Sobolev-type inequalities for a quadratic-plus-quartic potential in four dimensions

(a) A particle in four dimensions has H = −∇² + V with V = r⁴/4 + 4r² (ħ²/2m = 1). E₀ is its lowest energy. Bound E₀ from below by integrals over the classically allowed region.
(b) E₀ is its lowest energy with angular momentum ℓ = 1. The rest is as in (a).
(c) E₀ is its lowest energy with angular momentum ℓ = 2. The rest is as in (a).

Bounds are rounded outwards (lower ones down, upper ones up), and integrals are rounded up. Gaps and percentages come from the rounded numbers as printed.

(a) The ground state has no node, so work among radial states. Here ∇²ψ = ψ″ + 3ψ′/r, with weight r³.

On the line, a well −v binds with energy at most κ², where κ^(2p − 1) = Cₚ∫vᵖ, C₁ = 1/2, C₂ = 3/16 and C₃ = 5/36 (Keller's sharp form of Sobolev's inequality). In the variable ln r, H ≥ μ says that the well r²(μ − V) binds with κ ≤ 1. V increases, so for μ = V(R) it is enough that Cₚ∫r^(2p − 1)(μ − V)ᵖ dr over (0, R) is at most 1.

With r = Rs, μ − V = a(1 − s⁴) + b(1 − s²), where a = R⁴/4 and b = 4R². Let Iₚ = ∫r^(2p − 1)(μ − V)ᵖ over (0, R).

I₁ = R²(a/3 + b/4) = R⁶/12 + R⁴. At R = 1.15, with each term rounded up, that is at most 0.193 + 1.75 = 1.943, within the allowed 2, so E₀ ≥ (1/4)·1.15⁴ + 4·1.15² > 5.727.

I₂ = R⁴(a²/12 + 7ab/60 + b²/24) = R¹²/192 + 7R¹⁰/60 + 2R⁸/3. At R = 1.25, with each term rounded up, that is at most 0.076 + 1.087 + 3.974 = 5.137, within the allowed 16/3, so E₀ ≥ (1/4)·1.25⁴ + 4·1.25² = 7025/1024 > 6.860.

I₃ = R⁶(8a³/315 + 29a²b/560 + ab²/28 + b³/120) = R¹⁸/2520 + 29R¹⁶/2240 + R¹⁴/7 + 8R¹²/15. At R = 1.2, with each term rounded up, that is at most 0.011 + 0.24 + 1.835 + 4.756 = 6.842, within the allowed 36/5, so E₀ ≥ (1/4)·1.2⁴ + 4·1.2² = 3924/625 > 6.278.

Upper bound. The mean energy of any trial state is at least E₀. The state ψ = e^(−ar²/2) has ⟨rⁿ⁺²⟩/⟨rⁿ⟩ = (n + 4)/(2a), and kinetic energy 2a. So ⟨H⟩ = 2a + 3/(2a²) + 8/a, which has a minimum near a = 2.17, and a = 9/4 gives E₀ ≤ 9/2 + 8/27 + 32/9 = 451/54 < 8.352.

So 6.860 ≤ E₀ ≤ 8.352, a gap of 18% of the zero-point energy. Numerically (uncertified) E₀ ≈ 8.3433. On the same scale the lower bounds 5.727, 6.860 and 6.278 miss it by 31%, 18% and 25%, and the upper by 0.10%.

(b) Writing ψ = rYf(r), with Y a spherical harmonic, makes f a radial function in 6 dimensions, with ∇²f = f″ + 5f′/r and weight r⁵.

In the variable ln r, H ≥ μ says that the well r²(μ − V) binds with κ ≤ 2. V increases, so for μ = V(R) it is enough that Cₚ∫r^(2p − 1)(μ − V)ᵖ dr over (0, R) is at most 2^(2p − 1).

With r = Rs, μ − V = a(1 − s⁴) + b(1 − s²), where a = R⁴/4 and b = 4R².

I₁ = R²(a/3 + b/4) = R⁶/12 + R⁴. At R = 1.35, with each term rounded up, that is at most 0.505 + 3.322 = 3.827, within the allowed 4, so E₀ ≥ (1/4)·1.35⁴ + 4·1.35² > 8.120.

I₂ = R⁴(a²/12 + 7ab/60 + b²/24) = R¹²/192 + 7R¹⁰/60 + 2R⁸/3. At R = 1.59, with each term rounded up, that is at most 1.36 + 12.05 + 27.24 = 40.65, within the allowed 128/3, so E₀ ≥ (1/4)·1.59⁴ + 4·1.59² > 11.710.

I₃ = R⁶(8a³/315 + 29a²b/560 + ab²/28 + b³/120) = R¹⁸/2520 + 29R¹⁶/2240 + R¹⁴/7 + 8R¹²/15. At R = 1.57, with each term rounded up, that is at most 1.4 + 17.7 + 79 + 119.7 = 217.8, within the allowed 1152/5, so E₀ ≥ (1/4)·1.57⁴ + 4·1.57² > 11.378.

Upper bound. The state f = e^(−ar²/2) has ⟨rⁿ⁺²⟩/⟨rⁿ⟩ = (n + 6)/(2a), and kinetic energy 3a. So ⟨H⟩ = 3a + 3/a² + 12/a, which has a minimum near a = 2.21, and a = 9/4 gives E₀ ≤ 27/4 + 16/27 + 16/3 = 1369/108 < 12.676.

So 11.710 ≤ E₀ ≤ 12.676, a gap of 7.6% of the height above the bottom of the well. Numerically (uncertified) E₀ ≈ 12.6708. On the same scale the lower bounds 8.120, 11.710 and 11.378 miss it by 36%, 7.6% and 10%, and the upper by 0.041%.

(c) Writing ψ = r²Yf(r), with Y a spherical harmonic, makes f a radial function in 8 dimensions, with ∇²f = f″ + 7f′/r and weight r⁷.

In the variable ln r, H ≥ μ says that the well r²(μ − V) binds with κ ≤ 3. V increases, so for μ = V(R) it is enough that Cₚ∫r^(2p − 1)(μ − V)ᵖ dr over (0, R) is at most 3^(2p − 1).

With r = Rs, μ − V = a(1 − s⁴) + b(1 − s²), where a = R⁴/4 and b = 4R².

I₁ = R²(a/3 + b/4) = R⁶/12 + R⁴. At R = 1.45, with each term rounded up, that is at most 0.775 + 4.421 = 5.196, within the allowed 6, so E₀ ≥ (1/4)·1.45⁴ + 4·1.45² > 9.515.

I₂ = R⁴(a²/12 + 7ab/60 + b²/24) = R¹²/192 + 7R¹⁰/60 + 2R⁸/3. At R = 1.83, with each term rounded up, that is at most 7.4 + 49.2 + 83.9 = 140.5, within the allowed 144, so E₀ ≥ (1/4)·1.83⁴ + 4·1.83² > 16.199.

I₃ = R⁶(8a³/315 + 29a²b/560 + ab²/28 + b³/120) = R¹⁸/2520 + 29R¹⁶/2240 + R¹⁴/7 + 8R¹²/15. At R = 1.83, with each term rounded up, that is at most 22 + 205 + 675 + 753 = 1655, within the allowed 8748/5, so E₀ ≥ (1/4)·1.83⁴ + 4·1.83² > 16.199.

Upper bound. The state f = e^(−ar²/2) has ⟨rⁿ⁺²⟩/⟨rⁿ⟩ = (n + 8)/(2a), and kinetic energy 4a. So ⟨H⟩ = 4a + 5/a² + 16/a, which has a minimum near a = 2.26, and a = 9/4 gives E₀ ≤ 9 + 80/81 + 64/9 = 1385/81 < 17.099.

So 16.199 ≤ E₀ ≤ 17.099, a gap of 5.3% of the height above the bottom of the well. Numerically (uncertified) E₀ ≈ 17.0937. On the same scale the lower bounds 9.515, 16.199 and 16.199 miss it by 44%, 5.2% and 5.2%, and the upper by 0.031%.